The fourth ⁴P° level of Ar¹⁵⁺, by projecting the repulsion

Ar¹⁵⁺ has three electrons around a clamped point nucleus of charge Z = 18. In the continuum, H = Σᵢ(pᵢ²/2 − 18/rᵢ) + Σᵢ<ⱼ 1/rᵢⱼ hartree. The sector ⁴P° has spin 3/2, L = 1 and odd parity, with multiplets at E₁ ≤ E₂ ≤ …. Enclose E₄.

Bounds and ranges are rounded outwards (lower ends down, upper ends up), with the blocks' levels rounded down. The shares kept and each step's gap come from the printed numbers.

Without repulsion the orbitals lie at −162/n², and ⁴P° begins with 1s2s2p at −243; 1s2s3p, 1s2p3s and 1s2p3d at −220.5; 1s2s4p, 1s2p4s and 1s2p4d at −212.625. So E₄ ≥ −220.5. As Z → ∞ the fourth level becomes 95.1% 1s2p3d, 3.0% 1s2s3p and 1.9% 1s2p3s. The hydrogenic Slater integrals of 1s2p3d, in units of Z, are F⁰ = 59/243, G¹ = 112/2187 for 1s2p; F⁰ = 1819/16384, G² = 81/65536 for 1s3d; F⁰ = 207677/1953125, F² = 14502/390625, G¹ = 0.03737, G³ = 0.02180 for 2p3d.

For a projector P on pair functions, Cauchy–Schwarz gives 1/r₁₂ ≥ P(P r₁₂ P)⁻¹P (Bazley). With a single function this replaces ⟨1/r₁₂⟩ by 1/⟨r₁₂⟩. At Z = 18 the three pairs of 1s2p3d ⁴P° are:
pair | number | ⟨1/r₁₂⟩ | ⟨r₁₂⟩ | share kept
1s2p ³P° | 1 | F⁰ − G¹/3 = 4.063 | 0.2990 | 82%
1s3d ³D | 1 | F⁰ − G²/5 = 1.994 | 0.5896 | 85%
2p3d ³P° | 1 | F⁰ + F²/5 − G¹/15 − 9G³/35 = 1.902 | 0.6462 | 81%
Summed over pairs, that keeps 6.59 of a repulsion of 7.96. With 1s2s3p and 1s2p3s mixed in, the first-order repulsion is 0.44490Z = 8.01.

Let P cover all pairs from 1s–3s, 2p–3p, 3d, so that an electron outside this set feels no repulsion. Lower all omitted orbitals of each l to the first of them, written for instance ≥4p (Fox). This comparison Hamiltonian splits into blocks. The inner block, with all three in the set, has 16 states, starting at −234.401, −214.709, −214.298 and −213.657. The others have infinitely degenerate levels. Here are the lowest few, one for each symmetry of the core, which is named by its largest component:
1s2s ³S + ≥4p: −199.519 − 162/16 ≥ −209.644
1s2p ³P° + ≥4s: −198.990 − 162/16 ≥ −209.115
1s3d ³D + ≥4p: −178.302 − 162/16 ≥ −188.427
1s + ≥4s, ≥4p: −162.000 − 162/16 − 162/16 ≥ −182.250
No such block undercuts −213.657, so E₄ ≥ −213.657.

Next we add hydrogenic shells or compact orbitals r^(l+j) exp(−14.4r), j = 0, 1, …, whose one-electron levels are also replaced by lower bounds. Compact (1,1) means one s and one p in all. At each step E₄ lies above the lesser of the two block columns, and below full CI in the same orbitals, all verified in interval arithmetic. Gaps are relative to 7.734, the best CI energy's rise above −220.5, and times leave out the integrals and the other moves.
step | added | states | inner block's fourth level | lowest other block | CI | gap | seconds | other moves tried, and their gaps
1 | 1s–3s, 2p–3p, 3d | 16 | −213.657 | ³S + ≥4p at −209.644 | −212.546 | 14% | 0.09 | –
2 | compact (1,1) | 42 | −213.311 | ³S + ≥4p at −209.365 | −212.570 | 9.6% | 0.02 | 4s, 4p, 4d: 10%
3 | compact (2,2,1) | 124 | −213.073 | ³S + ≥4p at −209.314 | −212.617 | 5.9% | 0.03 | 4s, 4p, 4d: 6.3%
4 | compact (3,3,2,1) | 320 | −212.916 | ³S + ≥4p at −209.303 | −212.673 | 3.1% | 0.1 | 4p, 4d: 3.5%; 4f: 5.5%
5 | compact (5,4,3,2) | 752 | −212.845 | ³S + ≥4p at −209.298 | −212.717 | 1.7% | 0.1 | 4p, 4d: 1.7%; 4f: 2.9%
6 | compact (7,6,5,4,3) | 2852 | −212.789 | ³S + ≥4p at −209.294 | −212.757 | 0.41% | 0.3 | 4p, 4d: 0.89%; 4f: 1.6%
7 | 4s, 4p, 4d | 3825 | −212.786 | ³S + ≥5p at −205.649 | −212.766 | 0.26% | 0.4 | 4f: 0.40%
8 | 5s, 5p, 5d | 5006 | −212.785 | ³S + ≥6p at −203.669 | −212.766 | 0.25% | 1.2 | 4f: 0.25%
9 | 4f | 5515 | −212.785 | ³S + ≥6p at −203.669 | −212.766 | 0.25% | 1.2 | 6s, 6p, 6d: 0.25%
Thus −212.785 ≤ E₄ ≤ −212.766, from step 9.

These diagnostics are uncertified, and use unrounded values. The last CI state's repulsion of 7.45 comes mainly from the pair symmetries below. The fourth column is the share that the projection misses in each step's own CI state. The last is how far the fourth inner level, whichever state that then is, falls if this symmetry's repulsion is dropped.
symmetry | pairs | repulsion | missed at steps 1–9 | fall
³P° | 2.00 | 5.61 | 14%, 7.2%, 4.1%, 1.8%, 0.96%, 0.30%, 0.29%, 0.29%, 0.28% | 4.38
³D | 0.95 | 1.71 | 15%, 15%, 3.7%, 0.95%, 0.35%, 0.048%, 0.035%, 0.034%, 0.032% | 0.643
³S | 0.05 | 0.132 | 14%, 2.5%, 0.76%, 0.41%, 0.21%, 0.10%, 0.097%, 0.096%, 0.095% | 0.0356
In all 0.016 is missed, 96% of it in ³P° pairs, against a last gap of 0.019. Traces aside, the CI state (in brackets, the inner block's) has 1.051 (1.050) s, 1.000 (1.000) p and 0.949 (0.950) d electrons, and in unscreened orbitals it includes 92.8% (92.8%) 1s2p3d, 3.0% (2.9%) 1s2s3p, 1.9% (1.9%) 1s2p3s and 1.5% (1.5%) 1s2p4d.

The ⁴P° continuum starts at the lowest ³S level of Ar¹⁶⁺, which a separate calculation puts in [−199.166, −199.164]. So E₄ is bound by 13.600 to 13.621 hartree (370.07 to 370.65 eV). Step 9's other eigenvalues put E₁ in [−233.421, −233.407], E₂ in [−213.900, −213.892] and E₃ in [−213.455, −213.444]. With the inner block's next level in place of its fourth, the lower bound on E₅ first clears −212.766 at step 1, with −209.644, and reaches −207.370 at step 8, which proves E₅ − E₄ ≥ 5.396.

Beyond first order, Δ = E₄ + (49/72)Z² − 0.44490Z lies in [−0.294, −0.274]. Projection and CI at other charges give:
Si¹¹⁺, Z = 14 (1s–6s, 2p–6p, 3d–6d, 4f + 25 compact): E₄ in [−127.449, −127.436], Δ in [−0.289, −0.275]
Fe²³⁺, Z = 26 (1s–4s, 2p–5p, 3d–5d + 25 compact): E₄ in [−448.790, −448.762], Δ in [−0.302, −0.273]